An electron in a layer with image forces and an electric field: Temple and Lehmann bounds

In effective atomic units, H = −½ d²/dz² + 0.25/z + 0.1z acts in the 1D continuum region 0 < z < 6, with ψ = 0 on both walls. The 1/z term is the repulsion from an image charge. The electric force is 0.1, towards the left wall. Enclose E, the lowest level.

Bounds, including intermediate ones, are rounded outwards (lower ones down, upper ones up). Gaps and percentages come from the printed numbers.

If E < ρ ≤ E₂, the second level, then (H − E)(H − ρ) ≥ 0. That gives Temple's E ≥ ⟨H⟩ − variance/(ρ − ⟨H⟩) whenever ⟨H⟩ < ρ. Since 0.25/z + 0.1z ≥ 0.315, and the second level without it is at least 0.5483, E₂ ≥ 0.8633. Rounding down, take ρ = 0.86.

Put z = 6x and write ψ = f(x). On 0 < x < 1,
  Hf = [−5x f″ + (15 + 216x²)f]/(360x).
The measure is dx, and f needs f(0) = 0 and f(1) = 0. The first three basis functions are
  f₁ = x − x²,  Hf₁ = 5/72 − (1/24)x + (3/5)x² − (3/5)x³
  f₂ = x² − x³,  Hf₂ = −1/36 + (1/8)x − (1/24)x² + (3/5)x³ − (3/5)x⁴
  f₃ = x³ − x⁴,  Hf₃ = −(1/12)x + (5/24)x² − (1/24)x³ + (3/5)x⁴ − (3/5)x⁵
i, j | ⟨fᵢ, fⱼ⟩ | ⟨fᵢ, Hfⱼ⟩ | ⟨Hfᵢ, Hfⱼ⟩
1, 1 | 1/30 | 391/21600 | 47087/4536000
1, 2 | 1/60 | 89/9450 | 6827/1209600
2, 2 | 1/105 | 37/6048 | 1667/362880
1, 3 | 1/105 | 19/3360 | 1739/453600
2, 3 | 1/168 | 1/240 | 64999/18144000
3, 3 | 1/252 | 313/100800 | 13199/4158000

Alone, f₁ has ⟨H⟩ = 391/720 ≈ 0.54306 and variance 0.01651. Subtracting 0.01651/0.3169 ≈ 0.05210 gives E ≥ 0.4909.
The 2×2 secular equation 302400ε² − 475440ε + 167983 = 0 has roots 0.53617 and 1.0361 (rounded up), so E ≤ 0.53617. Lehmann's vector, which maximizes the Temple bound, is near
  f = 5f₁ + f₂ = 5x − 4x² − x³,
  Hf = 23/72 − (1/12)x + (71/24)x² − (12/5)x³ − (3/5)x⁴,
with ⟨H⟩ = 8359/15264 ≈ 0.54763 and variance 0.017631. Subtracting 0.017631/0.31237 ≈ 0.05644 gives E ≥ 0.4911.
The 3×3 secular equation 1728000ε³ − 6007200ε² + 6118720ε − 1814629 = 0 has roots 0.53156, 1.0338 and 1.9111 (rounded up), so E ≤ 0.53156. Lehmann's vector is near
  f = f₁ + 2f₂ − 2f₃ = x + x² − 4x³ + 2x⁴,
  Hf = 1/72 + (3/8)x + (1/10)x² + (41/60)x³ − (12/5)x⁴ + (6/5)x⁵,
with ⟨H⟩ = 5551/10320 ≈ 0.53789 and variance 0.00421581. Subtracting 0.00421581/0.32211 ≈ 0.0131 gives E ≥ 0.5247.

More polynomials close the gap, which is given relative to Δ = E₂ − E ≈ 0.451:
functions | Ritz upper | Temple with Ritz's vector | Lehmann lower | gap/Δ | seconds
1 | 0.544 | 0.490 | 0.490 | 0.12 | 0.002
2 | 0.537 | 0.472 | 0.491 | 0.10 | 0.002
3 | 0.5316 | 0.5098 | 0.5249 | 0.015 | 0.003
4 | 0.52990 | 0.52933 | 0.52964 | 5.8e-4 | 0.004
6 | 0.529880 | 0.529835 | 0.529861 | 4.2e-5 | 0.006
8 | 0.52987893 | 0.52987857 | 0.52987880 | 2.9e-7 | 0.01
11 | 0.529878924408 | 0.529878924372 | 0.529878924397 | 2.4e-11 | 0.02

The lower bound that each floor gives, with three functions (the last is min Hψ/ψ for a polynomial with one node):
floor | ρ | Lehmann
potential's minimum | 0.8633 | 0.52508
local energy | 0.98 | 0.52936
At ρ = 0.86, raising the lower bound from 0.5249 to 0.529878924397 closes 74% of the 3-function gap.

Local-energy bounds on the same level as the outer wall moves:
outer wall's z | lower | upper
4.2 | 0.63379 | 0.63380
5.4 | 0.54765 | 0.54766
6 | 0.52987 | 0.52988
7.8 | 0.51303 | 0.51304